Order of two Bloch levels at Z in an orthorhombic lattice with space group P222

A particle in the infinite continuum has H = −∇² + V, with

V = −0.2 C₁ − 0.3 C₂ + 0.2 C₃ + 0.3 C₄
C₁ = cos z
C₂ = cos x
C₃ = cos y
C₄ = sin x sin y sin z

The coordinates are the phases bᵢ·r of the cell's reciprocal basis, so ∇² = ∂x² + 1.5∂y² + 0.5∂z², with energies in units of ħ²b₁²/2m. Reciprocal vectors G = (h, j, l) have integer entries, and |G|² = h² + 1.5j² + 0.5l².

At Bloch vector k = (0, 0, 1/2), sector A is even under (x, y, z) → (−x, −y, z), and odd under (−x, y, −z). Sector B is even under (−x, −y, z) and (−x, y, −z). Bound their lowest levels, E_A and E_B, and Δ = E_B − E_A.

Bounds are rounded outwards (lower ones down, upper ones up). Percentages, and bounds on Δ for this V, come from the printed numbers.

Term by term V ≥ −(0.2×1 + 0.3×1 + 0.2×1 + 0.3×1) = −1, and subdividing the cell proves V ≥ v = −0.701.

Sector A has symmetrized waves of kinetic energy 0.125, 1.125, 1.125, …, of which eleven are needed.

function | kinetic energy t | mean square
f₁ = sin(z/2) | 0.125 | 1/2
f₂ = cos x sin(z/2) | 1.125 | 1/4
f₃ = sin(3z/2) | 1.125 | 1/2
f₄ = cos y sin(z/2) | 1.625 | 1/4
f₅ = cos x sin(3z/2) | 2.125 | 1/4
f₆ = sin x sin y cos(z/2) | 2.625 | 1/8
f₇ = cos x cos y sin(z/2) | 2.625 | 1/8
f₈ = sin x sin y cos(3z/2) | 3.625 | 1/8
f₉ = cos 2x sin(z/2) | 4.125 | 1/4
f₁₀ = sin 2x sin y cos(z/2) | 5.625 | 1/8
f₁₁ = sin 2x sin y cos(3z/2) | 6.625 | 1/8

C₁f₁ = −(1/2) f₁ + (1/2) f₃
C₂f₁ = f₂
C₃f₁ = f₄
C₄f₁ = (1/2) f₆ − (1/2) f₈
Vf₁ = 0.1 f₁ − 0.3 f₂ − 0.1 f₃ + 0.2 f₄ + 0.15 f₆ − 0.15 f₈
C₁f₂ = −(1/2) f₂ + (1/2) f₅
C₂f₂ = (1/2) f₁ + (1/2) f₉
C₃f₂ = f₇
C₄f₂ = (1/4) f₁₀ − (1/4) f₁₁
Vf₂ = −0.15 f₁ + 0.1 f₂ − 0.1 f₅ + 0.2 f₇ − 0.15 f₉ + 0.075 f₁₀ − 0.075 f₁₁

So f₁ has energy θ = 0.125 + 0.1 = 0.225, and squared couplings (after normalization) w₂ = 0.3²/2 = 0.045, w₃ = 0.1² = 0.01, w₄ = 0.2²/2 = 0.02, w₆ = 0.15²/4 = 0.005625 and w₈ = 0.15²/4 = 0.005625. Orthogonal to f₁ and f₂, H ≥ t + v ≥ 1.125 − 0.701 = 0.424. So E = 0.12 is a lower bound if the Schur complement of H − E on f₁ and f₂ is nonnegative. Each other function lowers that by at most the product of its couplings over t + v − E, which leaves 1/2 × [[a, b], [b, c]], with
a = 0.105 − 0.01/0.304 − 0.02/0.804 − 0.005625/1.804 − 0.005625/2.804 ≥ 0.0421
c = 0.5525 − 0.005/1.304 − 0.01/1.804 − 0.01125/3.304 − (9/6400)/4.804 − (9/6400)/5.804 ≥ 0.5391
b = −0.15
As a > 0 and ac ≥ b², E_A ≥ 0.12. From above, f₁ + u f₂ has energy (0.225 − 0.3 u + 0.6125 u²)/(1 + 0.5 u²), and u = 0.29 gives E_A ≤ 0.182.

Sector B starts at t = 0.125, 1.125, 1.125, …, of which eleven are needed.

function | t | mean square
g₁ = cos(z/2) | 0.125 | 1/2
g₂ = cos x cos(z/2) | 1.125 | 1/4
g₃ = cos(3z/2) | 1.125 | 1/2
g₄ = cos y cos(z/2) | 1.625 | 1/4
g₅ = cos x cos(3z/2) | 2.125 | 1/4
g₆ = cos x cos y cos(z/2) | 2.625 | 1/8
g₇ = sin x sin y sin(z/2) | 2.625 | 1/8
g₈ = sin x sin y sin(3z/2) | 3.625 | 1/8
g₉ = cos 2x cos(z/2) | 4.125 | 1/4
g₁₀ = sin 2x sin y sin(z/2) | 5.625 | 1/8
g₁₁ = sin 2x sin y sin(3z/2) | 6.625 | 1/8

C₁g₁ = (1/2) g₁ + (1/2) g₃
C₂g₁ = g₂
C₃g₁ = g₄
C₄g₁ = (1/2) g₇ + (1/2) g₈
Vg₁ = −0.1 g₁ − 0.3 g₂ − 0.1 g₃ + 0.2 g₄ + 0.15 g₇ + 0.15 g₈
C₁g₂ = (1/2) g₂ + (1/2) g₅
C₂g₂ = (1/2) g₁ + (1/2) g₉
C₃g₂ = g₆
C₄g₂ = (1/4) g₁₀ + (1/4) g₁₁
Vg₂ = −0.15 g₁ − 0.1 g₂ − 0.1 g₅ + 0.2 g₆ − 0.15 g₉ + 0.075 g₁₀ + 0.075 g₁₁

Here θ = 0.125 − 0.1 = 0.025, and w₂ = 0.3²/2 = 0.045, w₃ = 0.1² = 0.01, w₄ = 0.2²/2 = 0.02, w₇ = 0.15²/4 = 0.005625 and w₈ = 0.15²/4 = 0.005625. Keeping g₁ and g₂, with E = −0.063 below 1.125 − 0.701:
a = 0.088 − 0.01/0.487 − 0.02/0.987 − 0.005625/1.987 − 0.005625/2.987 ≥ 0.0424
c = 0.544 − 0.005/1.487 − 0.01/1.987 − 0.01125/3.487 − (9/6400)/4.987 − (9/6400)/5.987 ≥ 0.5318
b = −0.15
As a > 0 and ac ≥ b², E_B ≥ −0.063. From above, g₁ + u g₂ has energy (0.025 − 0.3 u + 0.5125 u²)/(1 + 0.5 u²), and u = 0.29 gives E_B ≤ −0.018.

So far −0.245 ≤ Δ ≤ −0.138, which already puts B lower. Now let P project on a sector's n functions of least kinetic energy, listed above or not. Ritz's upper bound ignores the rest. Schur's lower bound keeps the couplings to them, but lowers V to −0.701 among them. Aronszajn's lowers W = V + 0.701 ≥ 0 to WP(PWP)⁻¹PW, and also bounds the second level, which Temple's inequality needs.

sector | n | Ritz (upper) | Schur | Aronszajn | Temple | (upper − best lower)/splitting | time
A | 1 | 0.23 | 0.05 | 0.07 | −0.21 | 81% | 5 ms
A | 3 | 0.172 | 0.139 | 0.141 | 0.127 | 16% | 4 ms
A | 8 | 0.1550 | 0.1527 | 0.1527 | 0.1479 | 1.2% | 5 ms
A | 19 | 0.153247 | 0.153189 | 0.153189 | 0.152866 | 0.029% | 6 ms
A | 44 | 0.15319543 | 0.15319498 | 0.15319498 | 0.15319033 | 0.00023% | 9 ms
B | 1 | 0.03 | −0.11 | −0.09 | −0.20 | 61% | 4 ms
B | 3 | −0.026 | −0.052 | −0.051 | −0.060 | 13% | 7 ms
B | 8 | −0.0419 | −0.0443 | −0.0442 | −0.0486 | 1.2% | 4 ms
B | 19 | −0.043760 | −0.043817 | −0.043816 | −0.044081 | 0.028% | 5 ms
B | 44 | −0.04381098 | −0.04381130 | −0.04381130 | −0.04381412 | 0.00016% | 9 ms

Hence −0.19700673 ≤ Δ ≤ −0.19700596, and B is lower. Among all the levels at this k (uncertified), E_A is band 2 and E_B is band 1.

First-order perturbation theory gives Δ = −0.2. Second order gives 0.225 − 0.055/1 − 0.02/1.5 − 0.005625/2.5 − 0.005625/3.5 ≈ 0.15281 for A, which is provably too low, by about 0.20% of |Δ|. For B it gives 0.025 − 0.055/1 − 0.02/1.5 − 0.005625/2.5 − 0.005625/3.5 ≈ −0.04719, which is provably too low, by about 1.7% of |Δ|.

By Hellmann–Feynman, ⟨C⟩ is a level's slope in that term's amplitude. The means in the converged states are uncertified, and the last column is proved.

term | mean in f₁ | in state A | in g₁ | in state B | Δ without the term
C₁ | −1/2 | −0.38 | 1/2 | 0.58 | [−0.000001, 0.000001]
C₂ | 0 | 0.28 | 0 | 0.28 | [−0.197, −0.196]
C₃ | 0 | −0.13 | 0 | −0.13 | [−0.197, −0.196]
C₄ | 0 | −0.03 | 0 | −0.02 | [−0.199, −0.198]